Quantum free energy of a double well coupled linearly to an oscillator at T = 1/2

With ħ and Boltzmann's constant 1, H = (p_x² + p_y²)/2 + V on the whole plane, and V = −2x² + 2(−(1/4)x + y)² + (1/2)x⁴. Bound F = −T ln Z, where Z = tr e^(−H/T).

Bounds are rounded outwards (lower ones down, upper ones up), and the gaps between them come from the printed numbers, unless stated otherwise.

Expanded, V = (1/2)x⁴ − (15/8)x² − xy + 2y².

Take a Gaussian state centred at (23/20, 3/10) with covariances [9/40, 1/40; 1/40, 11/40] in position and [13/11, −1/11; −1/11, 1] in momentum. By Wick, ⟨x⁴⟩ ≈ 3.68626, ⟨x²⟩ ≈ 1.5475, ⟨xy⟩ ≈ 0.3700 and ⟨y²⟩ ≈ 0.3650, so ⟨H⟩ ≈ 1.09091 + 1.84313 − 2.90156 − 0.37000 + 0.73000 ≈ 0.3925. The covariances' product has eigenvalues (n + ½)² = (59 − √2)/220, (59 + √2)/220, and those Bose occupations give the entropy S = Σ[(n + 1)ln(n + 1) − n ln n] ≈ 0.1774. Any state has ⟨H⟩ − TS ≥ F (Gibbs–Bogoliubov), so F ≤ 0.3038.

Oscillator states |n,m⟩ of frequencies 7/3 and 2 about (7/6, 1/3) have ⟨H⟩ ≈ 0.1378n² + 2.251n + 2m + 0.3330, whose lowest values are 0.333, 2.333, 2.722, 4.333, 4.722, 5.386. By Peierls's inequality their Boltzmann factors sum to at most Z, so all those with n, m ≤ 17 together give F ≤ 0.3196.

From below, V = (15/56)x² − xy + 2y² − 225/98 + P with P = (1/2)(x² − 15/7)² ≥ 0. Dropping P lowers every level, and leaves a harmonic well with floor −225/98, Hessian [15/28, −1; −1, 4] and ω² = 0.267777, 4.267937. The floor plus Σ T ln(2 sinh(ω/2T)), about −2.29592 + 0.03929 + 1.02486, gives F ≥ −1.2318.

Golden–Thompson, tr e^(A+B) ≤ tr e^A e^B, puts F above its classical value: Z ≤ (T/2π) ∫e^(−V/T). The first factor is 0.079577, and interval arithmetic puts the integral at most 64.87, so F ≥ −0.8207.

Jensen's inequality for paths about their centroid (Feynman–Hibbs) smears V with variance 1/(12T) = 1/6 into (1/2)x⁴ − (11/8)x² − xy + 2y² + 1/16. The same formula then bounds Z from below, with an integral of at least 12.0116, so F ≤ 0.0226.

Another split, picked for its gap in a larger basis, is V = (13/8)x² − xy + 2y² − 49/8 + P with P = (1/2)(x² − 7/2)². Now keep P, and let Π project on the harmonic well's states of few quanta. The levels of ΠHΠ bound F from above. Replacing P by the smaller PΠ(ΠPΠ)⁻¹ΠP (Bazley–Fox) bounds it from below, and changes only finitely many harmonic levels, so the rest sum exactly. Gaps are relative to the estimated mean energy above V's minimum, Δ ≈ 2.32.
quanta | states | F ≥ | F ≤ | gap/Δ | time
1 | 3 | −1.442 | 0.744 | 94% | <0.01 s
2 | 6 | −0.486 | 0.218 | 30% | <0.01 s
4 | 15 | −0.117 | −0.073 | 1.9% | <0.01 s
6 | 28 | −0.109 | −0.088 | 0.91% | <0.01 s
8 | 45 | −0.1040 | −0.1015 | 0.11% | 0.01 s
12 | 91 | −0.10328 | −0.10310 | 0.0078% | 0.03 s
16 | 153 | −0.1032395 | −0.1032319 | 0.00033% | 0.08 s
22 | 276 | −0.1032384 | −0.1032381 | 1.3×10⁻⁵% | 0.2 s
With 28 states the first levels lie in [0.165, 0.171], [0.37, 0.42], [1.83, 1.88], [2.17, 2.21], [2.52, 2.57], [3.13, 3.32]. With the first split, 45 states would leave an unrounded gap of 8.4% of Δ. That split's harmonic bound beats the first row's lower bound.

These are the bounds on F over a range of temperatures, with each simple method's parameters chosen anew.
T | harmonic: F ≥ | classical: F ≥ | 276 states | Gaussian: F ≤ | Peierls: F ≤ | Hibbs: F ≤
1 | −1.993 | −1.079 | [−0.688, −0.687] | −0.115 | −0.187 | −0.662
1/2 | −1.232 | −0.821 | [−0.104, −0.103] | 0.304 | 0.320 | 0.023
1/4 | −0.998 | −1.054 | [0.077, 0.078] | 0.319 | 0.331 | 0.546
1/8 | −0.928 | −1.352 | [0.145, 0.146] | 0.319 | 0.331 | 1.311